The mixture A₁₀B₅ in a three-dimensional trap, with Gaussian forces

Ten bosons A of mass 4 and five bosons B of mass 1 move in ℝ³, each with p²/2m + ½mx² (ħ = ω = 1). A pair at distance r has V = 0 for AA, V = 0.4 exp(−r²) for AB and V = 0.1 exp(−r²) for BB. E is the ground-state energy.

Bounds, including those on the pairs' levels, are rounded outwards (lower ones down, upper ones up). The gap and percentages come from the printed numbers.

The total mass is 40 + 5 = 45. Post's identity makes H − 3/2 a sum of pair terms ½wp² + ½kr² + V, with k = mm′/45 and w = (m + m′)²/(45mm′). Bazley's projection certifies their levels.
pair | number | k | w | √(wk) | first order | level ≥
AA | 45 | 16/45 | 4/45 | 0.17778 | 0.2667 + 0 | 0.2666
AB | 50 | 4/45 | 5/36 | 0.1111 | 0.1667 + 0.1185 | 0.2529
BB | 10 | 1/45 | 4/45 | 0.04444 | 0.0667 + 0.0192 | 0.0823
So E ≥ 1.5 + 45 × 0.2666 + 50 × 0.2529 + 10 × 0.0823 = 26.9650.

The internal kinetic energy of A₁₀ and B₅ can be reshared, since any normalized mix of pᵢ − P/N, pⱼ − P′/N′ and two species' relative momentum is conjugate to r, with P and P′ their total momenta. A share s from N bosons of total mass M gives like pairs w = 4s/M, and n unlike pairs √w = Σ√(s(N − 1)²/Mn) + √((M + M′)²/45MM′n). A gives 0.943 (was 8/9) to AA and 0.057 (was 1/9) to AB; B gives 0.843 (was 8/9) to AB and 0.157 (was 1/9) to BB (0.20 s to optimize).
pair | w, rounded down | √(wk) | first order | level ≥
AA | 0.943 × 1/10 ≥ 0.094300 | 0.1831 | 0.2747 + 0 | 0.2746
AB | [√(0.057 × 81/2000) + √(0.843 × 8/125) + √(9/2000)]² ≥ 0.12068 | 0.1036 | 0.1554 + 0.1256 | 0.2449
BB | 0.157 × 4/5 ≥ 0.12560 | 0.05283 | 0.0792 + 0.0161 | 0.0928
Now E ≥ 1.5 + 45 × 0.2746 + 50 × 0.2449 + 10 × 0.0928 = 27.0300.

From above take exp(−½Σar²), with a = 0.36 for AA, 0.053 for AB and 0.02 for BB. A pair has ⟨r²⟩ = (3/2)R and ⟨exp(−r²)⟩ = (1 + R)^(−3/2), where R is its resistance in a network of conductances a. Modes within A have stiffness 10 × 0.36 + 5 × 0.053 = 3.865 and within B have stiffness 10 × 0.053 + 5 × 0.02 = 0.63. Energies are rounded up.
pair | R | (3/4)a(1/m + 1/m′) | (3/4)kR | ⟨V⟩ | all such pairs
AA | 2/3.865 ≈ 0.5175 | 0.13500 | 0.13800 | 0 | 12.28500
AB | (9/10)/3.865 + (4/5)/0.63 + 1/2.650 ≈ 1.8801 | 0.04969 | 0.12534 | 0.08184 | 12.84350
BB | 2/0.63 ≈ 3.175 | 0.03000 | 0.05292 | 0.01173 | 0.94650
With the centre of mass, E ≤ 27.5750.

So 27.0300 ≤ E ≤ 27.5750. The gap 0.5450 is 13% of the trial state's Σ|⟨V⟩| = 4.21, and resharing closed 11% of Post's. Gaussians of the unrounded widths overshoot the reshared levels by totals of 0.0034 for AA, 0.5211 for AB and 0.0152 for BB, leaving 0.0053 for the trial state's extra kinetic energy and rounding.

Changing only AB gives:
V for AB | A's share to AB | Post | reshared | upper
−0.4 exp(−r²) | 0.27 | 14.915 | 15.479 | 15.715
0.2 exp(−r²) | 0.07 | 25.175 | 25.210 | 25.348
0.8 exp(−r²) | 0.061 | 29.200 | 29.257 | 31.164